What an optimal T2′ certificate looks like

Example 1: 1,2,4-triazole, in 6-31G

1,2,4-triazole (C₂H₃N₃, SMILES c1nc[nH]n1, with its heavy atoms numbered from the left). Its nuclei are fixed at these points, in Å:
C1 0.051 −1.119 0
N2 −1.115 −0.441 0
C3 −0.741 0.813 0
N4 0.604 0.887 0
N5 1.113 −0.351 0
H6 0.106 −2.187 0
H7 −1.391 1.663 0
H8 1.212 1.691 0
We keep 26 electrons in 46 localized RHF/6-31G orbitals, and freeze 10 core electrons. Filled in Hartree–Fock: 1 = σ(C1–N2), 2 = σ(C1–N5), 3 = πz(C1–N5), 4 = σ(C1–H6), 5 = sp(N2), 6 = σ(N2–C3), 7 = πz(N2–C3), 8 = σ(C3–N4), 9 = πz(C3–N4), 10 = σ(C3–H7), 11 = σ(N4–N5), 12 = σ(N4–H8), 13 = sp(N5). Empty: 14 = σ*(C1–N2), 15 = σ*(C1–N5), 16 = πz*(C1–N5), 17 = σ*(C1–H6), 18 = σ*(N2–C3), 19 = πz*(N2–C3–N4), 20 = σ*(C3–N4), 21 = σ*(C3–H7), 22 = σ*(N4–N5), 23 = σ*(N4–H8). Outer (empty, and beyond the valence shells): 24–27 = s, px, py, pz on C1; 28–31 = s, px, py, pz on N2; 32–35 = s, px, py, pz on C3; 36–39 = s, px, py, pz on N4; 40–43 = s, px, py, pz on N5; 44 = s on H6; 45 = s on H7; 46 = s on H8.

H is the Hamiltonian in these orbitals, defined by its integrals rounded to doubles, and E₀ is its lowest singlet energy, in this finite basis and not the continuum. Energies are in millihartree, measured from the Hartree–Fock energy, rounded to −240.66801 hartree. Hartree–Fock means the solution that our iterations reach, which need not be the lowest. Bounds are proved, rounding errors included, and other numbers are only computed. The bounds are rounded outwards, and the windows between them come from the printed numbers. A solve can stop short of its optimum, usually by under 0.1 millihartree, so two solves of the same program can differ slightly.

A lower bound L comes from a semidefinite program that writes H − L as a sum of squares, plus terms that vanish at this electron number and spin. The P, Q and G conditions supply the squares O†O in which O is a sum of terms a_p a_q (P), of terms a†_p a†_q (Q), or of terms a†_p a_q and a constant (G). The T2′ condition supplies (C + u)†(C + u) + (C + v)(C + v)†, whose three-body parts cancel. Here C is a sum of cubic terms a†_p a_q a_r, and u and v are sums of single annihilators. We use the doublet part of T2′, in which C has spin ½ and is a sum of terms E_pq a_r, where E_pq = a†_p↑ a_q↑ + a†_p↓ a_q↓. The dual program minimizes the energy over one- and two-electron density matrices that give the vanishing terms a zero mean and no allowed square a negative one. No real state need have these relaxed density matrices. A square's mean is a quadratic form in its coefficients, so each condition says that this form's matrix has no negative eigenvalue. To write it, we normal-order the terms with respect to Hartree–Fock, and count distinct products of spin-orbital operators as orthonormal.

An upper bound comes from a trial state, for which we try two or more choices of orbitals and starting point, suggested by a rough solve with T2′, and keep the most promising. Apart from the bound, we compute the state's second-order perturbation correction, from a random sample of its terms if there are too many to sum. After the rough solve, each solve starts near the trial state's density matrices or from an earlier solution, so a relaxed value that hardly affects the lower bound can stay too close to the trial state's.

A selected-CI trial state of about 1 million determinants in localized orbitals gives E₀ ≤ −507.1, and second-order perturbation theory would lower its energy by 29.2. P, Q and G give E₀ ≥ −747.7, so the window between the bounds is 240.6 wide. Adding T2′ gives E₀ ≥ −547.1, a window of 40.0.

Where the energy is. The pair energy of two occupied orbitals is the mean of the terms of H that move an electron from each into the empty orbitals.
pair (a selection) | in the trial state | relaxed, with P, Q and G | relaxed, with T2′ too
1,1: σ(C1–N2), σ(C1–N2) | −12.7 | −20.1 | −13.5
1,7: σ(C1–N2), πz(N2–C3) | −14.0 | −20.6 | −15.6
2,3: σ(C1–N5), πz(C1–N5) | −20.2 | −27.0 | −21.7
3,3: πz(C1–N5), πz(C1–N5) | −21.1 | −27.8 | −22.0
4,4: σ(C1–H6), σ(C1–H6) | −17.6 | −25.1 | −18.7
6,7: σ(N2–C3), πz(N2–C3) | −18.8 | −25.6 | −20.3
7,7: πz(N2–C3), πz(N2–C3) | −17.0 | −23.9 | −18.0
8,9: σ(C3–N4), πz(C3–N4) | −16.1 | −22.8 | −17.7
11,11: σ(N4–N5), σ(N4–N5) | −15.6 | −22.3 | −16.4
12,12: σ(N4–H8), σ(N4–H8) | −17.6 | −25.3 | −18.6

Where the slack is. The certificate isn't unique, since a conserved quantity such as N̂ times an annihilator can be moved between C and u and v. We move all of those out of C, which makes its coefficients traceless. A block's weight is the sum of its squared coefficients, its rank counts its orthogonal squares that weigh over 1 millihartree, and its slack is the mean of its squares in the trial state. The slacks add up to the window, apart from rounding. A spin multiplet of squares counts once in the rank, and in full in the weight. With T2′, the ranks can depend on how many squares our solver starts with, and need not be what the optimum requires. With P, Q and G alone:
block | rank | weight | slack
singlet P | 527 | 25000 | 19.36
triplet P | 392 | 48000 | 18.21
singlet Q | 50 | 3500 | 16.43
triplet Q | 12 | 1100 | 3.43
singlet G | 445 | 60000 | 145.51
triplet G | 249 | 26000 | 37.59
With T2′:
block | rank | weight | slack
singlet P | 185 | 11000 | 0.44
triplet P | 140 | 8600 | 0.03
singlet Q | 7 | 530 | 0.25
triplet Q | 0 | under 1 | 0.00
singlet G | 31 | 4900 | 5.94
triplet G | 10 | 140 | 0.00
T2′ | 50 | 72000 | 33.23

Dressed annihilators. The Hartree–Fock state is annihilated by a_s if s is empty and by a†_s if s is filled. So call a_s the leading term of s, in u if s is empty and in v if it is filled. Let Z be the Gram matrix of the T2′ squares' coefficients, shared equally between the two spins, and let W be its block on the leading terms. Column s of Z W⁻¹ defines a square τ_s with the coefficient 1 on the leading term of s and 0 on the other leading terms. With no repulsion, W could be f − μ on the empty orbitals and μ − f on the filled ones, for the Fock matrix f and a Fermi level μ. The table compares them, for the valence orbitals and one outer orbital of each type. It then gives, in thousandths, the trial state's mean of the leading term's square alone (n_s or 1 − n_s, for one spin), its mean of τ_s, and the mean of τ_s at the relaxed density matrices of P, Q and G, where a negative value is a violation. We start the solver with each W_ss near |f_ss − μ|. We stop it once the bound has settled, so a W_ss that hardly affects the bound can still be well off its optimal value.
orbital (a selection) | f_ss | W_ss | leading term alone | τ_s | τ_s, relaxed
1 σ(C1–N2) | −957 | 593 | 12.2 | 1.31 | −10.7
2 σ(C1–N5) | −1030 | 657 | 11.3 | 1.11 | −9.8
3 πz(C1–N5) | −446 | 179 | 35.9 | 2.74 | −13.9
4 σ(C1–H6) | −729 | 426 | 12.0 | 1.14 | −9.4
5 sp(N2) | −537 | 196 | 11.2 | 2.14 | −4.7
6 σ(N2–C3) | −1006 | 636 | 11.7 | 1.21 | −10.4
7 πz(N2–C3) | −490 | 214 | 29.6 | 2.52 | −17.4
8 σ(C3–N4) | −1023 | 657 | 11.7 | 1.17 | −11.0
9 πz(C3–N4) | −535 | 235 | 21.0 | 2.44 | −15.8
10 σ(C3–H7) | −764 | 456 | 11.9 | 1.14 | −9.7
11 σ(N4–N5) | −1011 | 653 | 14.9 | 1.33 | −11.3
12 σ(N4–H8) | −925 | 603 | 11.6 | 0.92 | −9.1
13 sp(N5) | −581 | 235 | 11.2 | 1.85 | −6.5
14 σ*(C1–N2) | 731 | 564 | 12.1 | 1.23 | −10.6
15 σ*(C1–N5) | 778 | 609 | 11.6 | 1.11 | −9.8
16 πz*(C1–N5) | 259 | 157 | 36.4 | 3.32 | −29.2
17 σ*(C1–H6) | 659 | 526 | 9.1 | 0.66 | −3.7
18 σ*(N2–C3) | 779 | 608 | 11.3 | 1.03 | −8.8
19 πz*(N2–C3–N4) | 231 | 135 | 36.6 | 3.78 | −29.5
20 σ*(C3–N4) | 692 | 525 | 12.1 | 1.38 | −10.6
21 σ*(C3–H7) | 629 | 500 | 9.1 | 0.72 | −3.6
22 σ*(N4–N5) | 622 | 437 | 15.2 | 1.40 | −11.6
23 σ*(N4–H8) | 541 | 404 | 9.7 | 0.77 | −2.8
24 outer s(C1) | 954 | 839 | 1.2 | 0.29 | −0.8
25 outer px(C1) | 741 | 642 | 1.5 | 0.38 | −0.5
28 outer s(N2) | 1688 | 1502 | 2.3 | 0.25 | −0.7
29 outer px(N2) | 1101 | 951 | 3.7 | 0.37 | −0.7
44 outer s(H6) | 815 | 692 | 1.0 | 0.17 | 0.1

Off the diagonal:
orbitals (a selection) | f_st | W_st
1,6 (occupied) | −227 | 196
2,11 (occupied) | −205 | 177
8,11 (occupied) | −177 | 151
8,12 (occupied) | −148 | 131
17,44 (empty) | 403 | 334
21,45 (empty) | 397 | 329
23,46 (empty) | 393 | 325
37,38 (empty) | 207 | 205

Double excitations. If the state has the amplitude t on the excitation i↑ j↓ → a↑ b↓, then to first order τ_a needs the term −t E_bj a_i and τ_i the term t E_jb a_a, in order to vanish on it. First-order perturbation theory with the diagonal of f gives t = −(ai|bj)/Δ, where Δ = f_aa + f_bb − f_ii − f_jj. The trial state's counterpart is ⟨a†_a↑ a†_b↓ a_j↓ a_i↑⟩.
i,j → a,b (a selection) | (ai|bj) | Δ | first-order t | trial state | coefficient in τ_a | in τ_i
1,1 → 14,14: σ(C1–N2), σ(C1–N2) → σ*(C1–N2), σ*(C1–N2) | 168 | 3376 | −0.050 | −0.059 | 0.058 | −0.057
2,2 → 15,15: σ(C1–N5), σ(C1–N5) → σ*(C1–N5), σ*(C1–N5) | 165 | 3616 | −0.046 | −0.053 | 0.052 | −0.053
2,3 → 15,16: σ(C1–N5), πz(C1–N5) → σ*(C1–N5), πz*(C1–N5) | 111 | 2513 | −0.044 | −0.044 | 0.047 | −0.047
3,3 → 16,16: πz(C1–N5), πz(C1–N5) → πz*(C1–N5), πz*(C1–N5) | 127 | 1410 | −0.090 | −0.115 | 0.116 | −0.124
3,7 → 19,19: πz(C1–N5), πz(N2–C3) → πz*(N2–C3–N4), πz*(N2–C3–N4) | −22 | 1398 | 0.016 | 0.031 | −0.037 | 0.035
4,4 → 17,17: σ(C1–H6), σ(C1–H6) → σ*(C1–H6), σ*(C1–H6) | 159 | 2776 | −0.057 | −0.076 | 0.069 | −0.062
6,6 → 18,18: σ(N2–C3), σ(N2–C3) → σ*(N2–C3), σ*(N2–C3) | 167 | 3570 | −0.047 | −0.055 | 0.054 | −0.053
6,7 → 18,19: σ(N2–C3), πz(N2–C3) → σ*(N2–C3), πz*(N2–C3–N4) | 103 | 2506 | −0.041 | −0.041 | 0.044 | −0.043
7,7 → 19,19: πz(N2–C3), πz(N2–C3) → πz*(N2–C3–N4), πz*(N2–C3–N4) | 107 | 1442 | −0.074 | −0.091 | 0.097 | −0.096
8,8 → 20,20: σ(C3–N4), σ(C3–N4) → σ*(C3–N4), σ*(C3–N4) | 165 | 3430 | −0.048 | −0.056 | 0.054 | −0.056
9,8 → 19,20: πz(C3–N4), σ(C3–N4) → πz*(N2–C3–N4), σ*(C3–N4) | −84 | 2481 | 0.034 | 0.034 | −0.038 | 0.042
9,9 → 19,19: πz(C3–N4), πz(C3–N4) → πz*(N2–C3–N4), πz*(N2–C3–N4) | 76 | 1532 | −0.050 | −0.055 | 0.056 | −0.068
10,10 → 21,21: σ(C3–H7), σ(C3–H7) → σ*(C3–H7), σ*(C3–H7) | 159 | 2786 | −0.057 | −0.076 | 0.068 | −0.062
11,11 → 22,22: σ(N4–N5), σ(N4–N5) → σ*(N4–N5), σ*(N4–N5) | 189 | 3266 | −0.058 | −0.069 | 0.066 | −0.069
12,12 → 23,23: σ(N4–H8), σ(N4–H8) → σ*(N4–H8), σ*(N4–H8) | 169 | 2932 | −0.058 | −0.073 | 0.063 | −0.063
13,13 → 41,41: sp(N5), sp(N5) → outer px(N5), outer px(N5) | 78 | 3222 | −0.024 | −0.032 | 0.033 | −0.014

Other terms. These are the largest coefficients of E_pq a_r in some of the τ_s. Before each we give the integral (sr|pq), to which its product with a†_s contributes.

τ_3, led by πz(C1–N5):
p,q,r | (sr|pq) | coefficient
13,13,16: sp(N5), sp(N5), πz*(C1–N5) | −157 | 0.19
27,27,16: outer pz(C1), outer pz(C1), πz*(C1–N5) | 79 | −0.16
43,43,16: outer pz(N5), outer pz(N5), πz*(C1–N5) | −112 | 0.15
22,22,16: σ*(N4–N5), σ*(N4–N5), πz*(C1–N5) | −126 | 0.14
17,17,16: σ*(C1–H6), σ*(C1–H6), πz*(C1–N5) | 91 | −0.13
35,35,19: outer pz(C3), outer pz(C3), πz*(N2–C3–N4) | 55 | −0.13
41,41,16: outer px(N5), outer px(N5), πz*(C1–N5) | −95 | 0.13
4,4,16: σ(C1–H6), σ(C1–H6), πz*(C1–N5) | 97 | −0.13

τ_9, led by πz(C3–N4):
p,q,r | (sr|pq) | coefficient
39,39,9: outer pz(N4), outer pz(N4), πz(C3–N4) | 496 | −0.16
12,12,19: σ(N4–H8), σ(N4–H8), πz*(N2–C3–N4) | 123 | −0.15
23,23,19: σ*(N4–H8), σ*(N4–H8), πz*(N2–C3–N4) | 105 | −0.14
36,36,9: outer s(N4), outer s(N4), πz(C3–N4) | 456 | −0.14
12,12,9: σ(N4–H8), σ(N4–H8), πz(C3–N4) | 519 | −0.14
39,39,19: outer pz(N4), outer pz(N4), πz*(N2–C3–N4) | 99 | −0.13
23,23,9: σ*(N4–H8), σ*(N4–H8), πz(C3–N4) | 462 | −0.12
9,9,19: πz(C3–N4), πz(C3–N4), πz*(N2–C3–N4) | 102 | −0.12

τ_16, led by πz*(C1–N5):
p,q,r | (sr|pq) | coefficient
13,13,3: sp(N5), sp(N5), πz(C1–N5) | −157 | −0.20
4,4,3: σ(C1–H6), σ(C1–H6), πz(C1–N5) | 97 | 0.13
22,22,3: σ*(N4–N5), σ*(N4–N5), πz(C1–N5) | −126 | −0.13
13,3,13: sp(N5), πz(C1–N5), sp(N5) | −38 | −0.12
40,40,3: outer s(N5), outer s(N5), πz(C1–N5) | −95 | −0.12
41,41,3: outer px(N5), outer px(N5), πz(C1–N5) | −95 | −0.12
2,2,16: σ(C1–N5), σ(C1–N5), πz*(C1–N5) | 515 | 0.12
17,17,3: σ*(C1–H6), σ*(C1–H6), πz(C1–N5) | 91 | 0.12

τ_19, led by πz*(N2–C3–N4):
p,q,r | (sr|pq) | coefficient
5,5,7: sp(N2), sp(N2), πz(N2–C3) | 137 | 0.18
12,12,9: σ(N4–H8), σ(N4–H8), πz(C3–N4) | 123 | 0.14
9,9,9: πz(C3–N4), πz(C3–N4), πz(C3–N4) | 102 | 0.14
10,10,19: σ(C3–H7), σ(C3–H7), πz*(N2–C3–N4) | 408 | 0.12
21,21,19: σ*(C3–H7), σ*(C3–H7), πz*(N2–C3–N4) | 397 | 0.12
23,23,9: σ*(N4–H8), σ*(N4–H8), πz(C3–N4) | 105 | 0.12
13,13,3: sp(N5), sp(N5), πz(C1–N5) | −77 | −0.12
1,1,7: σ(C1–N2), σ(C1–N2), πz(N2–C3) | 114 | 0.12

How the squares rebuild H. The term a†_s↑ a†_p↓ a_q↓ a_r↑ has the coefficient (sr|pq) in H. The T2′ squares supply it through products of a cubic term with a single operator from u or v, which can carry any of the four indices, and through products of two cubic terms. Up to rounding, the parts in each row add up to the integral.
integral (a selection) | value | single s | single r | single p | single q | two cubic terms | P | Q and G
(2,3|40,43) | 43 | 19 | 7 | 3 | 5 | 9 | 0 | 1
(3,13|16,13) | −38 | 0 | −12 | −7 | −12 | −4 | 0 | −3
(3,13|40,43) | 47 | 15 | 13 | 15 | 0 | 4 | 0 | 0
(4,44|17,44) | −68 | −12 | −19 | 2 | −21 | 1 | −18 | 0
(5,7|5,19) | 31 | 9 | 0 | 9 | 6 | 3 | 0 | 4
(6,7|6,7) | 55 | 13 | 4 | 13 | 4 | 4 | 0 | 16
(8,9|8,9) | 59 | 8 | 5 | 8 | 5 | 3 | 0 | 29
(10,45|21,45) | −68 | −13 | −18 | 2 | −20 | 1 | −19 | 0
(11,22|11,22) | 189 | 42 | 31 | 42 | 31 | 4 | 1 | 37
(12,23|12,23) | 169 | 37 | 31 | 37 | 31 | −7 | 16 | 23
(23,46|23,46) | 95 | −6 | −7 | −6 | −7 | −3 | 123 | 2
(32,35|32,35) | 93 | 4 | −1 | 4 | −1 | 10 | 76 | 1

Example 2: the cation CH₅N₂⁺ (SMILES N[CH+]N), in 6-31G

The definitions and methods carry over from above, with every symbol now referring to this example.

The cation CH₅N₂⁺ (SMILES N[CH+]N, with its heavy atoms numbered from the left). Its nuclei are fixed at these points, in Å:
N1 0 −1.153 0.174
C 0 0 −0.432
N3 0 1.153 0.174
H4 0 −2.02 −0.346
H5 0 −1.225 1.185
H6 0 0 −1.519
H7 0 2.02 −0.346
H8 0 1.225 1.185
We keep 18 electrons in 34 localized RHF/6-31G orbitals, and freeze 6 core electrons. Filled in Hartree–Fock: 1 = σ(N1–C), 2 = πx(N1–C), 3 = σ(N1–H4), 4 = σ(N1–H5), 5 = σ(C–N3), 6 = πx(C–N3), 7 = σ(C–H6), 8 = σ(N3–H7), 9 = σ(N3–H8). Empty: 10 = σ*(N1–C), 11 = πx*(N1–C–N3), 12 = σ*(N1–H4), 13 = σ*(N1–H5), 14 = σ*(C–N3), 15 = σ*(C–H6), 16 = σ*(N3–H7), 17 = σ*(N3–H8). Outer (empty, and beyond the valence shells): 18–21 = s, px, py, pz on N1; 22–25 = s, px, py, pz on C; 26–29 = s, px, py, pz on N3; 30 = s on H4; 31 = s on H5; 32 = s on H6; 33 = s on H7; 34 = s on H8.

Energies are in millihartree, measured from the Hartree–Fock energy, rounded to −149.40950 hartree.

A selected-CI trial state of about 2 million determinants in localized orbitals gives E₀ ≤ −328.0, and second-order perturbation theory would lower its energy by 3.3. P, Q and G give E₀ ≥ −433.4, so the window between the bounds is 105.4 wide. Adding T2′ gives E₀ ≥ −334.4, a window of 6.4.

Where the energy is.
pair (a selection) | in the trial state | relaxed, with P, Q and G | relaxed, with T2′ too
1,1: σ(N1–C), σ(N1–C) | −12.5 | −18.5 | −12.8
1,2: σ(N1–C), πx(N1–C) | −19.5 | −24.3 | −19.9
1,4: σ(N1–C), σ(N1–H5) | −7.1 | −9.3 | −7.4
1,7: σ(N1–C), σ(C–H6) | −4.9 | −7.8 | −5.2
2,2: πx(N1–C), πx(N1–C) | −15.5 | −20.2 | −15.9
2,3: πx(N1–C), σ(N1–H4) | −12.5 | −16.2 | −12.9
2,4: πx(N1–C), σ(N1–H5) | −12.5 | −16.1 | −12.9
3,4: σ(N1–H4), σ(N1–H5) | −8.5 | −10.8 | −8.9
5,8: σ(C–N3), σ(N3–H7) | −7.0 | −9.3 | −7.3
7,7: σ(C–H6), σ(C–H6) | −19.1 | −25.2 | −19.5
8,8: σ(N3–H7), σ(N3–H7) | −18.2 | −23.9 | −18.5
9,9: σ(N3–H8), σ(N3–H8) | −18.3 | −24.0 | −18.6

Where the slack is. With P, Q and G alone:
block | rank | weight | slack
singlet P | 311 | 22000 | 9.85
triplet P | 235 | 39000 | 9.99
singlet Q | 27 | 2400 | 6.79
triplet Q | 3 | 250 | 0.90
singlet G | 239 | 43000 | 58.82
triplet G | 134 | 21000 | 18.97
With T2′:
block | rank | weight | slack
singlet P | 145 | 11000 | 0.11
triplet P | 116 | 9900 | 0.02
singlet Q | 4 | 250 | 0.06
triplet Q | 0 | under 1 | 0.00
singlet G | 19 | 2900 | 0.76
triplet G | 13 | 250 | 0.00
T2′ | 37 | 53000 | 5.34

Dressed annihilators.
orbital (a selection) | f_ss | W_ss | leading term alone | τ_s | τ_s, relaxed
1 σ(N1–C) | −1276 | 693 | 12.4 | 0.29 | −8.7
2 πx(N1–C) | −725 | 211 | 24.6 | 0.89 | −7.7
3 σ(N1–H4) | −1079 | 547 | 12.9 | 0.26 | −6.5
4 σ(N1–H5) | −1081 | 549 | 13.1 | 0.26 | −6.6
5 σ(C–N3) | −1276 | 693 | 12.4 | 0.29 | −8.7
6 πx(C–N3) | −725 | 211 | 24.6 | 0.89 | −7.7
7 σ(C–H6) | −982 | 453 | 13.9 | 0.33 | −7.6
8 σ(N3–H7) | −1079 | 547 | 12.9 | 0.26 | −6.5
9 σ(N3–H8) | −1081 | 549 | 13.1 | 0.26 | −6.6
10 σ*(N1–C) | 543 | 572 | 11.7 | 0.23 | −7.0
11 πx*(N1–C–N3) | −12 | 90 | 35.3 | 0.97 | −25.2
12 σ*(N1–H4) | 359 | 428 | 10.2 | 0.15 | −2.4
13 σ*(N1–H5) | 358 | 424 | 10.6 | 0.17 | −2.7
14 σ*(C–N3) | 543 | 572 | 11.7 | 0.23 | −7.0
15 σ*(C–H6) | 380 | 458 | 10.2 | 0.16 | −2.8
16 σ*(N3–H7) | 359 | 428 | 10.2 | 0.15 | −2.4
17 σ*(N3–H8) | 358 | 424 | 10.6 | 0.17 | −2.7
18 outer s(N1) | 1286 | 1340 | 1.1 | 0.04 | −0.4
19 outer px(N1) | 728 | 792 | 5.6 | 0.11 | −0.8
22 outer s(C) | 686 | 796 | 1.2 | 0.07 | −0.6
23 outer px(C) | 537 | 630 | 1.9 | 0.08 | −0.4
30 outer s(H4) | 686 | 760 | 0.8 | 0.03 | −0.2

Off the diagonal:
orbitals (a selection) | f_st | W_st
5,9 (occupied) | −163 | 144
1,3 (occupied) | −155 | 137
8,9 (occupied) | −144 | 130
5,7 (occupied) | −105 | 96
17,34 (empty) | 380 | 314
16,33 (empty) | 379 | 312
15,32 (empty) | 375 | 306
25,29 (empty) | −186 | −182

Double excitations.
i,j → a,b (a selection) | (ai|bj) | Δ | first-order t | trial state | coefficient in τ_a | in τ_i
1,2 → 10,11: σ(N1–C), πx(N1–C) → σ*(N1–C), πx*(N1–C–N3) | 96 | 2532 | −0.038 | −0.043 | 0.041 | −0.042
1,2 → 10,19: σ(N1–C), πx(N1–C) → σ*(N1–C), outer px(N1) | −62 | 3272 | 0.019 | 0.017 | −0.018 | 0.016
1,3 → 10,12: σ(N1–C), σ(N1–H4) → σ*(N1–C), σ*(N1–H4) | 54 | 3257 | −0.017 | −0.016 | 0.015 | −0.015
2,2 → 10,10: πx(N1–C), πx(N1–C) → σ*(N1–C), σ*(N1–C) | 28 | 2536 | −0.011 | −0.015 | 0.017 | −0.016
2,2 → 11,19: πx(N1–C), πx(N1–C) → πx*(N1–C–N3), outer px(N1) | −49 | 2166 | 0.023 | 0.022 | −0.022 | 0.017
2,3 → 11,12: πx(N1–C), σ(N1–H4) → πx*(N1–C–N3), σ*(N1–H4) | 44 | 2151 | −0.020 | −0.020 | 0.020 | −0.024
2,4 → 11,13: πx(N1–C), σ(N1–H5) → πx*(N1–C–N3), σ*(N1–H5) | 44 | 2152 | −0.020 | −0.021 | 0.020 | −0.024
2,7 → 11,15: πx(N1–C), σ(C–H6) → πx*(N1–C–N3), σ*(C–H6) | −26 | 2075 | 0.013 | 0.014 | −0.017 | 0.018
3,3 → 30,30: σ(N1–H4), σ(N1–H4) → outer s(H4), outer s(H4) | 65 | 3530 | −0.018 | −0.018 | 0.018 | −0.014
3,4 → 12,13: σ(N1–H4), σ(N1–H5) → σ*(N1–H4), σ*(N1–H5) | 56 | 2877 | −0.019 | −0.019 | 0.017 | −0.014
4,4 → 31,31: σ(N1–H5), σ(N1–H5) → outer s(H5), outer s(H5) | 66 | 3532 | −0.019 | −0.019 | 0.019 | −0.015
5,5 → 14,14: σ(C–N3), σ(C–N3) → σ*(C–N3), σ*(C–N3) | 167 | 3638 | −0.046 | −0.055 | 0.053 | −0.054
5,6 → 11,14: σ(C–N3), πx(C–N3) → πx*(N1–C–N3), σ*(C–N3) | −20 | 2532 | 0.008 | 0.015 | −0.014 | 0.012
5,9 → 14,17: σ(C–N3), σ(N3–H8) → σ*(C–N3), σ*(N3–H8) | −55 | 3258 | 0.017 | 0.016 | −0.015 | 0.015
6,6 → 11,11: πx(C–N3), πx(C–N3) → πx*(N1–C–N3), πx*(N1–C–N3) | 94 | 1426 | −0.066 | −0.083 | 0.077 | −0.097
6,6 → 27,27: πx(C–N3), πx(C–N3) → outer px(N3), outer px(N3) | 97 | 2906 | −0.033 | −0.033 | 0.037 | −0.017
7,7 → 11,11: σ(C–H6), σ(C–H6) → πx*(N1–C–N3), πx*(N1–C–N3) | 36 | 1940 | −0.019 | −0.018 | 0.019 | −0.025
7,7 → 15,15: σ(C–H6), σ(C–H6) → σ*(C–H6), σ*(C–H6) | 160 | 2724 | −0.059 | −0.080 | 0.074 | −0.064
7,7 → 32,32: σ(C–H6), σ(C–H6) → outer s(H6), outer s(H6) | 65 | 3190 | −0.020 | −0.021 | 0.018 | −0.017
8,6 → 16,27: σ(N3–H7), πx(C–N3) → σ*(N3–H7), outer px(N3) | −71 | 2891 | 0.025 | 0.024 | −0.024 | 0.020
8,8 → 16,16: σ(N3–H7), σ(N3–H7) → σ*(N3–H7), σ*(N3–H7) | 167 | 2876 | −0.058 | −0.075 | 0.066 | −0.063
9,6 → 11,17: σ(N3–H8), πx(C–N3) → πx*(N1–C–N3), σ*(N3–H8) | 13 | 2152 | −0.006 | −0.013 | 0.012 | −0.011
9,6 → 17,27: σ(N3–H8), πx(C–N3) → σ*(N3–H8), outer px(N3) | −71 | 2892 | 0.025 | 0.024 | −0.025 | 0.020
9,9 → 17,17: σ(N3–H8), σ(N3–H8) → σ*(N3–H8), σ*(N3–H8) | 169 | 2878 | −0.059 | −0.076 | 0.067 | −0.065

Other terms.

τ_4, led by σ(N1–H5):
p,q,r | (sr|pq) | coefficient
31,13,31: outer s(H5), σ*(N1–H5), outer s(H5) | −68 | 0.14
31,31,4: outer s(H5), outer s(H5), σ(N1–H5) | 497 | −0.14
31,31,13: outer s(H5), outer s(H5), σ*(N1–H5) | −95 | 0.14
13,13,4: σ*(N1–H5), σ*(N1–H5), σ(N1–H5) | 681 | −0.14
4,4,4: σ(N1–H5), σ(N1–H5), σ(N1–H5) | 770 | −0.10
31,13,13: outer s(H5), σ*(N1–H5), σ*(N1–H5) | −21 | 0.09
13,31,4: σ*(N1–H5), outer s(H5), σ(N1–H5) | 149 | −0.08
4,13,13: σ(N1–H5), σ*(N1–H5), σ*(N1–H5) | 169 | −0.07

τ_7, led by σ(C–H6):
p,q,r | (sr|pq) | coefficient
32,15,32: outer s(H6), σ*(C–H6), outer s(H6) | −67 | 0.20
15,15,7: σ*(C–H6), σ*(C–H6), σ(C–H6) | 652 | −0.19
32,32,7: outer s(H6), outer s(H6), σ(C–H6) | 475 | −0.19
32,32,15: outer s(H6), outer s(H6), σ*(C–H6) | −105 | 0.18
32,15,15: outer s(H6), σ*(C–H6), σ*(C–H6) | −27 | 0.15
7,7,7: σ(C–H6), σ(C–H6), σ(C–H6) | 712 | −0.13
22,25,7: outer s(C), outer pz(C), σ(C–H6) | −74 | 0.08
15,7,15: σ*(C–H6), σ(C–H6), σ*(C–H6) | 160 | −0.08

τ_8, led by σ(N3–H7):
p,q,r | (sr|pq) | coefficient
33,16,33: outer s(H7), σ*(N3–H7), outer s(H7) | −68 | 0.16
33,33,16: outer s(H7), outer s(H7), σ*(N3–H7) | −95 | 0.15
33,33,8: outer s(H7), outer s(H7), σ(N3–H7) | 497 | −0.15
16,16,8: σ*(N3–H7), σ*(N3–H7), σ(N3–H7) | 680 | −0.14
33,16,16: outer s(H7), σ*(N3–H7), σ*(N3–H7) | −21 | 0.11
8,8,8: σ(N3–H7), σ(N3–H7), σ(N3–H7) | 773 | −0.10
16,33,8: σ*(N3–H7), outer s(H7), σ(N3–H7) | 151 | −0.07
16,8,16: σ*(N3–H7), σ(N3–H7), σ*(N3–H7) | 167 | −0.07

τ_11, led by πx*(N1–C–N3):
p,q,r | (sr|pq) | coefficient
4,4,2: σ(N1–H5), σ(N1–H5), πx(N1–C) | 121 | 0.23
9,9,6: σ(N3–H8), σ(N3–H8), πx(C–N3) | 121 | 0.23
3,3,2: σ(N1–H4), σ(N1–H4), πx(N1–C) | 121 | 0.22
8,8,6: σ(N3–H7), σ(N3–H7), πx(C–N3) | 121 | 0.22
13,13,2: σ*(N1–H5), σ*(N1–H5), πx(N1–C) | 103 | 0.21
17,17,6: σ*(N3–H8), σ*(N3–H8), πx(C–N3) | 103 | 0.21
12,12,2: σ*(N1–H4), σ*(N1–H4), πx(N1–C) | 102 | 0.21
16,16,6: σ*(N3–H7), σ*(N3–H7), πx(C–N3) | 102 | 0.21

How the squares rebuild H.
integral (a selection) | value | single s | single r | single p | single q | two cubic terms | P | Q and G
(2,3|2,3) | 43 | 3 | 8 | 3 | 8 | −2 | 1 | 22
(2,6|5,14) | 25 | −1 | 2 | 8 | 9 | 3 | 0 | 4
(4,31|13,31) | −68 | −14 | −18 | 1 | −22 | 2 | −17 | 0
(5,6|5,6) | 63 | 12 | 7 | 12 | 7 | 4 | 0 | 21
(5,6|11,14) | −38 | −15 | −3 | −3 | −18 | 1 | 0 | 0
(5,6|26,27) | 40 | 14 | 10 | 4 | 4 | 7 | 0 | 0
(8,16|8,16) | 167 | 34 | 34 | 34 | 34 | −5 | 16 | 21
(9,17|9,17) | 169 | 35 | 34 | 35 | 34 | −6 | 16 | 22
(9,17|29,17) | −70 | −8 | −5 | −14 | −13 | −6 | −6 | −18
(12,30|12,30) | 97 | −5 | −13 | −5 | −13 | −4 | 135 | 1
(13,31|13,31) | 95 | −5 | −15 | −5 | −15 | −5 | 139 | 1